H₅⁴⁺ as an irregular cluster: a lower bound from the local energy, built term by term

An electron moves around these fixed nuclei, with positions (x, y, z) in bohr:
  1: charge 1 at (−3.8, −1.1, −0.5)
  2: charge 1 at (−1.6, 1.5, 0.7)
  3: charge 1 at (1.6, 2.1, −0.5)
  4: charge 1 at (0.2, −1.2, 0.4)
  5: charge 1 at (3.7, −1.4, 0)
E is the ground-state energy. In atomic units, without the constant repulsion between the nuclei, H = −∇²/2 + V, where V is the sum over the nuclei of −(charge)/(distance from the nucleus). Write Δ for ∇².
A variational calculation with many Gaussians gives E ≈ −1.6905 (computed). The task is to prove a lower bound without a basis set.

Terms that are alike share a coefficient, and are written as sums:
  Σ is over all the nuclei
  Σ_A is over nucleus 1
  Σ_B is over nucleus 2
  Σ_C is over nucleus 3
  Σ_D is over nucleus 4
  Σ_F is over nucleus 5
  Σ_K is over the pair (2, 4), 3.3 apart
  Σ_L is over the pair (2, 3), 3.5 apart
  Σ_M is over the pair (4, 5), 3.5 apart
  Σ_N is over the pair (1, 2), 3.6 apart
  Σ_T is over the triple (2, 3, 4)
  Σ_U is over the triple (1, 2, 4)
Inside a sum, a, b and d are the electron's distances from the first, second and third nucleus. So |∇a| = 1 and Δa = 2/a, and c = ∇a·∇b is the cosine of the angle between the directions to the two nuclei. Also r² = x² + y² + z².

The local energy of φ = exp(−S) is
  W = Hφ/φ = V + ΔS/2 − |∇S|²/2.
For any state ψ, integration by parts gives ⟨ψ|H − W|ψ⟩ = ∫|∇ψ − ψ∇φ/φ|²/2 ≥ 0, so E ≥ inf W (Barta's inequality). Here S must be finite inside the region. It may have cusps, but no kink across a surface, which would add a delta function to W. W is concave in the coefficients of S, so optimizing them is a convex problem with one constraint for each configuration, and only a few constraints are active. Adding a multiple of f to S changes W at the rate Δf/2 − ∇S·∇f. It can raise the best bound by at most its coefficient times the sum of these rates, weighted by the active constraints' Lagrange multipliers. Limits are for ε → 0⁺. Where W diverges, the constraint is that its leading coefficient is not negative, and the rates are those of that coefficient. The rates use the printed coefficients. Multipliers and optimized values are only computed. The multipliers add up to 1, apart from those where W diverges, and negligible ones are left out. “Proved” means that W ≥ the bound was verified for all configurations by interval arithmetic on boxes, with 1/r as a coordinate far away, and with each pole bounded through its coefficient. Proved bounds are rounded down, and the gaps and their percentages come from the bounds and E as printed.

Start with S = α Σ_A(a) + β Σ_B(a) + γ Σ_C(a) + δ Σ_D(a) + η Σ_F(a), a product of orbitals on all the nuclei. W's poles at the nuclei must not be negative, so α ≥ 1, β ≥ 1, γ ≥ 1, δ ≥ 1 and η ≥ 1. But far away all the ∇a are parallel, so |∇S|² tends to at least 25, and the best bound is only −25/2. S needs each cusp only near its own nucleus.

Each new term comes from a scan of simple ones, with additive constants sized from the variational calculation. Every candidate in turn is added, with all the coefficients roughly optimized, and one is picked by how close its bound comes to the computed E, with a penalty for a long formula. The other candidates shown are sampled afterwards, favouring those that gain, but leaving out any that beat it or nearly tie. Pairs of the candidates shown are tried too, though some may be skipped. A pair is kept only if it looks clearly better than those tried that include the term picked and have no tiny coefficient. The search also tries dropping a term that it added earlier. These tries are reported only when they are adopted.

Round 1. About 400 candidates are tried for a term ζf, including these:
  f = √(5 + r²), Δf = 3/√(5 + r²) − r²/((5 + r²)√(5 + r²)).
  f = Σ_M(1/(a + b)), Δf = Σ_M(−2/(a(a + b)²) − 2/(b(a + b)²) + 4(1 + c)/(a + b)³).
  f = Σ_T(ln(a² + b² + d²)).
  f = y/√(0.5 + r²), Δf = 3r²y/((0.5 + r²)²√(0.5 + r²)) − 5y/((0.5 + r²)√(0.5 + r²)).
  f = ln(Σ(exp(−0.8a))), for which, with m for the sum, ∇m = Σ((−0.8 exp(−0.8a))∇a), Δm = Σ((0.64 − 1.6/a) exp(−0.8a)) and Δf = Δm/m − |∇m|²/m².
  f = 1/(5 + r²), Δf = 8r²/(5 + r²)³ − 6/(5 + r²)².
  f = Σ_K(ab/(a + b)), Δf = Σ_K(2a/(b(a + b)) + 2b/(a(a + b)) + 2c/(a + b) − 2a(2 + c)/(a + b)² − 2b(2 + c)/(a + b)² + 4ab(1 + c)/(a + b)³).
With all the coefficients optimized again:
  f | best ζ | bound
  √(5 + r²) | −3.3 | −2.32
  Σ_M(1/(a + b)) | −43 | −10.90
  Σ_T(ln(a² + b² + d²)) | no gain (meaning under about 1% of what is left to gain)
  y/√(0.5 + r²) | no gain
  ln(Σ(exp(−0.8a))) | −1.4 | −1.78
  1/(5 + r²) | no gain
  Σ_K(ab/(a + b)) | 2.9 | −3.43
Keep ln(Σ(exp(−0.8a))), so that S = α Σ_A(a) + β Σ_B(a) + γ Σ_C(a) + δ Σ_D(a) + η Σ_F(a) + ζ ln(Σ(exp(−0.8a))).
With ζ = −1.44, η = 0.04, δ = 0.1, γ = 0.06, β = 0.06 and α = 0.04, E ≥ −1.783 is proved, which leaves a gap of 0.093 to the computed E.
At the optimum, the active constraints are:
  (1) (0.05, −0.25, −0.63), 1.4 from nucleus 4: multiplier 0.59
  (2) (0.41, −1.73, 0.72), 0.65 from nucleus 4: multiplier 0.26
  (3) (−1.88, 1.86, 0.79), 0.46 from nucleus 2: multiplier 0.13
  (4) (0.6, −0.3, 1.1), 1.2 from nucleus 4: multiplier 0.02

Round 2. About 380 candidates are tried for a term κf, including these:
  f = z/(5 + r²)², Δf = 24r²z/(5 + r²)⁴ − 20z/(5 + r²)³.
  f = z/(2 + r²)², Δf = 24r²z/(2 + r²)⁴ − 20z/(2 + r²)³.
  f = ln(Σ_A(exp(−0.8a)) + Σ_B(exp(−0.8a)) + Σ_C(exp(−0.8a)) + 0.5 Σ_D(exp(−0.8a)) + Σ_F(exp(−0.8a))).
  f = Σ_N(ln(a² + b²)), Δf = Σ_N(12/(a² + b²) − 4a²/(a² + b²)² − 4b²/(a² + b²)² − 8abc/(a² + b²)²).
  f = Σ_K(ln(5 + ab)), Δf = Σ_K(2a/(b(5 + ab)) + 2b/(a(5 + ab)) + 2c/(5 + ab) − a²/(5 + ab)² − b²/(5 + ab)² − 2abc/(5 + ab)²).
  f = Σ_N(1/(a + b)), Δf = Σ_N(−2/(a(a + b)²) − 2/(b(a + b)²) + 4(1 + c)/(a + b)³).
With all the coefficients optimized again:
  f | rates at (1), (2), (3), (4) | weighted sum | best κ | bound
  z/(5 + r²)² | 0.051, −0.0027, 0.0027, −0.029 | 0.029 | 0.25 | −1.776
  z/(2 + r²)² | 0.37, 0.010, 0.0092, −0.078 | 0.22 | 0.024 | −1.778
  ln(Σ_A(exp(−0.8a)) + Σ_B(exp(−0.8a)) + Σ_C(exp(−0.8a)) + 0.5 Σ_D(exp(−0.8a)) + Σ_F(exp(−0.8a))) | 0.11, 0.048, −0.45, 0.12 | 0.021 | 1.3 | −1.761
  Σ_N(ln(a² + b²)) | 0.088, −0.30, −0.076, −0.10 | −0.038 | −0.17 | −1.775
  Σ_K(ln(5 + ab)) | −0.0082, 0.035, 0.34, −0.011 | 0.048 | 0.14 | −1.777
  Σ_N(1/(a + b)) | 0.00039, 0.023, 0.0026, 0.0097 | 0.0067 | 0.83 | −1.776
Keep ln(Σ_A(exp(−0.8a)) + Σ_B(exp(−0.8a)) + Σ_C(exp(−0.8a)) + 0.5 Σ_D(exp(−0.8a)) + Σ_F(exp(−0.8a))), so that S = α Σ_A(a) + β Σ_B(a) + γ Σ_C(a) + δ Σ_D(a) + η Σ_F(a) + ζ ln(Σ(exp(−0.8a))) + κ ln(Σ_A(exp(−0.8a)) + Σ_B(exp(−0.8a)) + Σ_C(exp(−0.8a)) + 0.5 Σ_D(exp(−0.8a)) + Σ_F(exp(−0.8a))).
With κ = 1.3, ζ = −2.68, η = 0.1, δ = −0.009, γ = 0.076, β = 0.16 and α = 0.07, E ≥ −1.763 is proved, which leaves a gap of 0.073.
At the optimum, the active constraints are:
  (1) (−0.537, 0.381, −0.364), 1.9 from nuclei 2 and 4: multiplier 0.55
  (2) (0.44, −1.83, 0.48), 0.68 from nucleus 4: multiplier 0.21
  (3) (−2.05, 1.71, 1.14), 0.66 from nucleus 2: multiplier 0.19
  (4) (−1.1, 0.2, 1.2), 1.5 from nucleus 2: multiplier 0.04
  (5) (1.8, 2.3, −0.6), 0.30 from nucleus 3: multiplier 0.01

Round 3. About 380 candidates are tried for a term νf, including these:
  f = Σ_L((a − b)²), Δf = Σ_L(12 − 4a/b − 4b/a − 4c).
  f = Σ_C(√(5 + a²)), Δf = Σ_C(3/√(5 + a²) − a²/((5 + a²)√(5 + a²))).
  f = xy/√(5 + r²), Δf = 3r²xy/((5 + r²)²√(5 + r²)) − 7xy/((5 + r²)√(5 + r²)).
  f = ln(2 Σ_A(exp(−a)) + Σ_B(exp(−a)) + Σ_C(exp(−a)) + Σ_D(exp(−a)) + Σ_F(exp(−a))).
With all the coefficients optimized again:
  f | rates at (1), (2), (3), (4), (5) | weighted sum | best ν | bound
  Σ_L((a − b)²) | 2.17, 0.801, −6.60, −1.34, −19.4 | −0.14 | no gain
  Σ_C(√(5 + a²)) | 0.35, −0.70, −0.72, −0.16, 0.48 | −0.093 | no gain
  xy/√(5 + r²) | 0.089, 0.42, 0.64, −0.046, −0.88 | 0.25 | 0.022 | −1.759
  ln(2 Σ_A(exp(−a)) + Σ_B(exp(−a)) + Σ_C(exp(−a)) + Σ_D(exp(−a)) + Σ_F(exp(−a))) | 0.13, −0.049, −0.012, 0.11, −1.7 | 0.046 | 0.63 | −1.747
Keep ln(2 Σ_A(exp(−a)) + Σ_B(exp(−a)) + Σ_C(exp(−a)) + Σ_D(exp(−a)) + Σ_F(exp(−a))), so that S = α Σ_A(a) + β Σ_B(a) + γ Σ_C(a) + δ Σ_D(a) + η Σ_F(a) + ζ ln(Σ(exp(−0.8a))) + κ ln(Σ_A(exp(−0.8a)) + Σ_B(exp(−0.8a)) + Σ_C(exp(−0.8a)) + 0.5 Σ_D(exp(−0.8a)) + Σ_F(exp(−0.8a))) + ν ln(2 Σ_A(exp(−a)) + Σ_B(exp(−a)) + Σ_C(exp(−a)) + Σ_D(exp(−a)) + Σ_F(exp(−a))).
With ν = 0.63, κ = 1.1, ζ = −3.38, η = 0.08, δ = −0.01, γ = 0.038, β = 0.11 and α = 0.06, E ≥ −1.751 is proved, which leaves a gap of 0.061.
At the optimum, the active constraints are:
  (1) (0.2, 0, −0.5), 1.5 from nucleus 4: multiplier 0.29
  (2) (−1.6, 1.6, 1.4), 0.71 from nucleus 2: multiplier 0.25
  (3) (−0.7, 0.3, −0.5), 1.9 from nucleus 2: multiplier 0.17
  (4) (0.48, −1.74, 0.52), 0.62 from nucleus 4: multiplier 0.17
  (5) (−1.6, −0.7, −0.5), 2.1 from nucleus 4: multiplier 0.1
  (6) (1.8, 2.3, −0.6), 0.30 from nucleus 3: multiplier 0.02

Round 4. About 370 candidates are tried for a term τf, including these:
  f = ln(Σ_A(exp(−0.8a)) + Σ_B(exp(−0.8a)) + Σ_C(exp(−0.8a)) + Σ_D(exp(−0.8a)) + 0.5 Σ_F(exp(−0.8a))).
  f = Σ_C(1/(0.5 + a²)), Δf = Σ_C(8a²/(0.5 + a²)³ − 6/(0.5 + a²)²).
  f = Σ_C(1/(5 + a²)), Δf = Σ_C(8a²/(5 + a²)³ − 6/(5 + a²)²).
  f = Σ_U(abd/(a + b + d)³).
With all the coefficients optimized again:
  f | rates at (1), (2), (3), (4), (5), (6) | weighted sum | best τ | bound
  ln(Σ_A(exp(−0.8a)) + Σ_B(exp(−0.8a)) + Σ_C(exp(−0.8a)) + Σ_D(exp(−0.8a)) + 0.5 Σ_F(exp(−0.8a))) | 0.056, 0.0036, 0.080, −0.15, 0.089, −1.3 | −0.012 | −1.5 | −1.738
  Σ_C(1/(0.5 + a²)) | −0.0079, 0.029, 0.017, 0.029, 0.015, −4.5 | −0.076 | no gain
  Σ_C(1/(5 + a²)) | −0.014, 0.014, 0.00059, 0.017, 0.0080, −0.082 | 0.0016 | no gain
  Σ_U(abd/(a + b + d)³) | −0.0047, −0.0030, −0.0078, 0.0010, −0.0094, −0.0018 | −0.0042 | −1.9 | −1.742
Keep ln(Σ_A(exp(−0.8a)) + Σ_B(exp(−0.8a)) + Σ_C(exp(−0.8a)) + Σ_D(exp(−0.8a)) + 0.5 Σ_F(exp(−0.8a))), so that S = α Σ_A(a) + β Σ_B(a) + γ Σ_C(a) + δ Σ_D(a) + η Σ_F(a) + ζ ln(Σ(exp(−0.8a))) + κ ln(Σ_A(exp(−0.8a)) + Σ_B(exp(−0.8a)) + Σ_C(exp(−0.8a)) + 0.5 Σ_D(exp(−0.8a)) + Σ_F(exp(−0.8a))) + ν ln(2 Σ_A(exp(−a)) + Σ_B(exp(−a)) + Σ_C(exp(−a)) + Σ_D(exp(−a)) + Σ_F(exp(−a))) + τ ln(Σ_A(exp(−0.8a)) + Σ_B(exp(−0.8a)) + Σ_C(exp(−0.8a)) + Σ_D(exp(−0.8a)) + 0.5 Σ_F(exp(−0.8a))).
With τ = −1.5, ν = 0.65, κ = 1, ζ = −1.79, η = 0.1, δ = −0.03, γ = 0.03, β = 0.12 and α = 0.064, E ≥ −1.74 is proved, which leaves a gap of 0.050.
At the optimum, the active constraints are:
  (1) (0.3, −0.1, −0.5), 1.4 from nucleus 4: multiplier 0.44
  (2) (−1.72, 1.71, 1.35), 0.69 from nucleus 2: multiplier 0.27
  (3) (−1.7, −0.6, −0.5), 2.2 from nuclei 1 and 4: multiplier 0.13
  (4) (0.27, −1.66, 0.52), 0.48 from nucleus 4: multiplier 0.11
  (5) (2, −1.1, 0.1), 1.7 from nucleus 5: multiplier 0.05

Round 5. About 360 candidates are tried for a term ξf, including these:
  f = Σ_K(1/(a + b)), Δf = Σ_K(−2/(a(a + b)²) − 2/(b(a + b)²) + 4(1 + c)/(a + b)³).
  f = Σ_B(√(5 + a²)), Δf = Σ_B(3/√(5 + a²) − a²/((5 + a²)√(5 + a²))).
  f = ln(Σ_A(exp(−1.2a)) + Σ_B(exp(−1.2a)) + Σ_C(exp(−1.2a)) + Σ_D(exp(−1.2a)) + 0.5 Σ_F(exp(−1.2a))).
  f = Σ_B(ln(2 + a)), Δf = Σ_B(2/(a(2 + a)) − 1/(2 + a)²).
With all the coefficients optimized again:
  f | rates at (1), (2), (3), (4), (5) | weighted sum | best ξ | bound
  Σ_K(1/(a + b)) | 0.0052, 0.063, 0.021, 0.052, 0.026 | 0.029 | 0.36 | −1.730
  Σ_B(√(5 + a²)) | 0.18, 0.25, 0.054, −0.68, −0.35 | 0.061 | 0.14 | −1.733
  ln(Σ_A(exp(−1.2a)) + Σ_B(exp(−1.2a)) + Σ_C(exp(−1.2a)) + Σ_D(exp(−1.2a)) + 0.5 Σ_F(exp(−1.2a))) | 0.204, −0.120, 0.291, −0.881, 0.248 | 0.011 | no gain
  Σ_B(ln(2 + a)) | 0.013, −0.00027, −0.031, −0.16, −0.075 | −0.020 | −0.35 | −1.732
Keep Σ_K(1/(a + b)), so that S = α Σ_A(a) + β Σ_B(a) + γ Σ_C(a) + δ Σ_D(a) + η Σ_F(a) + ζ ln(Σ(exp(−0.8a))) + κ ln(Σ_A(exp(−0.8a)) + Σ_B(exp(−0.8a)) + Σ_C(exp(−0.8a)) + 0.5 Σ_D(exp(−0.8a)) + Σ_F(exp(−0.8a))) + ν ln(2 Σ_A(exp(−a)) + Σ_B(exp(−a)) + Σ_C(exp(−a)) + Σ_D(exp(−a)) + Σ_F(exp(−a))) + τ ln(Σ_A(exp(−0.8a)) + Σ_B(exp(−0.8a)) + Σ_C(exp(−0.8a)) + Σ_D(exp(−0.8a)) + 0.5 Σ_F(exp(−0.8a))) + ξ Σ_K(1/(a + b)).
With ξ = 0.4, τ = −1.7, ν = 0.74, κ = 0.7, ζ = −1.43, η = 0.093, δ = 0.01, γ = 0.03, β = 0.124 and α = 0.057, E ≥ −1.732 is proved, which leaves a gap of 0.042.

In all, S = 0.057 Σ_A(a) + 0.124 Σ_B(a) + 0.03 Σ_C(a) + 0.01 Σ_D(a) + 0.093 Σ_F(a) − 1.43 ln(Σ(exp(−0.8a))) + 0.7 ln(Σ_A(exp(−0.8a)) + Σ_B(exp(−0.8a)) + Σ_C(exp(−0.8a)) + 0.5 Σ_D(exp(−0.8a)) + Σ_F(exp(−0.8a))) + 0.74 ln(2 Σ_A(exp(−a)) + Σ_B(exp(−a)) + Σ_C(exp(−a)) + Σ_D(exp(−a)) + Σ_F(exp(−a))) − 1.7 ln(Σ_A(exp(−0.8a)) + Σ_B(exp(−0.8a)) + Σ_C(exp(−0.8a)) + Σ_D(exp(−0.8a)) + 0.5 Σ_F(exp(−0.8a))) + 0.4 Σ_K(1/(a + b))
gives E ≥ −1.732. The gap is 2.5% of the binding energy, −E.